20 free fermions in a polyomino of 16 squares

· · A · ·
B C D E ·
F G H I J
K L M N O
· · P · ·

A to P are unit squares. Spinless fermions fill the lowest 20 levels λₙ of the continuum −∇² in their union, which has hard walls. Bound each level and the total energy. Which level is sin πx sin πy?

Bounds are rounded outwards (lower ones down, upper ones up). Gaps and percentages come from the printed bounds.

With area 16, the Li–Yau bound on the sum is 2π×20²/16 ≥ 157.0. Cutting the region into rectangles, and freeing each side that isn't entirely wall, lowers every level. A rectangle's levels are π² times the sum of (half-waves/length)² along x and y:

piece | size | hard on | levels/π²
A | 1×1 | left, right, top | 1 + (1/2)² = 5/4; too high: 1 + (3/2)² = 13/4
BCFGKL | 2×3 | left, bottom, top | (1/4)² + (1/3)² = 25/144; (1/4)² + (2/3)² = 73/144; (3/4)² + (1/3)² = 97/144; (3/4)² + (2/3)² = 145/144; (1/4)² + 1 = 17/16; (3/4)² + 1 = 25/16; too high: (5/4)² + (1/3)² = 241/144
DHM | 1×3 | no side | 0 + 0 = 0; 0 + (1/3)² = 1/9; 0 + (2/3)² = 4/9; 0 + 1 = 1; 1 + 0 = 1; 1 + (1/3)² = 10/9; 1 + (2/3)² = 13/9; too high: 0 + (4/3)² = 16/9
E | 1×1 | right, top | (1/2)² + (1/2)² = 1/2; too high: (1/2)² + (3/2)² = 5/2
IJNO | 2×2 | right, bottom | (1/4)² + (1/4)² = 1/8; (1/4)² + (3/4)² = 5/8; (3/4)² + (1/4)² = 5/8; (3/4)² + (3/4)² = 9/8; too high: (1/4)² + (5/4)² = 13/8
P | 1×1 | left, right, bottom | 1 + (1/2)² = 5/4; too high: 1 + (3/2)² = 13/4

Hard partitions raise every level:

piece | size | levels/π²
A, P | 1×1 | 1 + 1 = 2; too high: 1 + 2² = 5
BCDEFGHIKLMN | 4×3 | (1/4)² + (1/3)² = 25/144; (1/2)² + (1/3)² = 13/36; (1/4)² + (2/3)² = 73/144; (3/4)² + (1/3)² = 97/144; (1/2)² + (2/3)² = 25/36; (3/4)² + (2/3)² = 145/144; (1/4)² + 1 = 17/16; 1 + (1/3)² = 10/9; (1/2)² + 1 = 5/4; 1 + (2/3)² = 13/9; (3/4)² + 1 = 25/16; (5/4)² + (1/3)² = 241/144; (1/4)² + (4/3)² = 265/144; 1 + 1 = 2; (5/4)² + (2/3)² = 289/144; (1/2)² + (4/3)² = 73/36; too high: (3/4)² + (4/3)² = 337/144
JO | 1×2 | 1 + (1/2)² = 5/4; 1 + 1 = 2; too high: 1 + (3/2)² = 13/4

Crouzeix–Raviart levels μₙ on triangles of diameter at most h give 1/λₙ ≤ 1/μₙ + (0.1893h)² (Liu). This proves λ₂₃ ≥ 23.3, which lets the Lehmann–Goerisch method turn 22 piecewise polynomial Ritz functions into lower bounds. Level by level, there are four lower bounds and two upper ones:

n | ≥ cut | ≥ enclosing 5×5 box | ≥ Liu | ≥ Lehmann | ≤ Ritz | ≤ partitioned
1 | 0 | 0.78 | 1.49 | 1.50800 | 1.50802 | 1.72
2 | 1.09 | 1.97 | 3.01 | 3.03590 | 3.03591 | 3.57
3 | 1.23 | 1.97 | 4.33 | 4.37992 | 4.37994 | 5.01
4 | 1.71 | 3.15 | 5.01 | 5.04829 | 5.04830 | 6.65
5 | 4.38 | 3.94 | 6.46 | 6.52180 | 6.52182 | 6.86
6 | 4.93 | 3.94 | 7.48 | 7.53681 | 7.53682 | 9.94
7 | 5.00 | 5.13 | 8.49 | 8.62511 | 8.62518 | 10.49
8 | 6.16 | 5.13 | 9.49 | 9.61531 | 9.61534 | 10.97
9 | 6.16 | 6.71 | 10.89 | 11.00653 | 11.00657 | 12.34
10 | 6.64 | 6.71 | 11.56 | 11.68878 | 11.68883 | 12.34
11 | 9.86 | 7.10 | 11.92 | 12.10178 | 12.10185 | 14.26
12 | 9.86 | 7.89 | 12.49 | 12.67202 | 12.67210 | 15.43
13 | 9.93 | 7.89 | 14.37 | 14.59608 | 14.59618 | 16.52
14 | 10.48 | 9.86 | 15.25 | 15.47011 | 15.47029 | 18.17
15 | 10.96 | 9.86 | 15.58 | 15.83434 | 15.83447 | 19.74
16 | 11.10 | 10.26 | 15.87 | 16.12259 | 16.12280 | 19.74
17 | 12.33 | 10.26 | 18.26 | 18.53892 | 18.53949 | 19.74
18 | 12.33 | 11.44 | 18.51 | 18.85545 | 18.85628 | 19.74
19 | 14.25 | 11.44 | 19.35 | 19.73918 | 19.73922 | 19.81
20 | 15.42 | 12.63 | 19.42 | 19.75515 | 19.75645 | 20.02

Below, bracketing sums the cut and partitioned columns, and the finer Liu row and the last row sum theirs. The other rows are separate runs. Rows with a polynomial degree use Lehmann–Goerisch and Ritz, on meshes that are plain or graded towards the re-entrant corners. Liu's totals are compared with the last upper bound.

method | size | total ≥ | total ≤ | gap/upper | time
bracketing | 6 and 4 pieces | 153 | 264 | 42% | –
Liu, h = 0.50 | 364 edges | 191.3 | – | 18% | 50 ms
Liu, h = 0.13 | 6064 edges | 229.2 | – | 1.5% | 0.7 s
degree 2 | 109 functions | no bound, as Ritz value 22 is 25.47 | 250.8 | – | 6 ms
degree 3 | 259 functions | 227.3 | 234.0 | 2.9% | 20 ms
degree 3, graded | 769 functions | 230.5 | 233.3 | 1.2% | 60 ms
degree 5, graded | 3651 functions | 232.6520 | 232.6559 | 0.0017% | 0.3 s

The function sin πx sin πy vanishes on every grid line, so 2π² = 19.739… is an exact level. Only the enclosure of λ₁₉ contains it, so it is that level, and simple. It has 16 nodal domains, where Courant's theorem allows 19.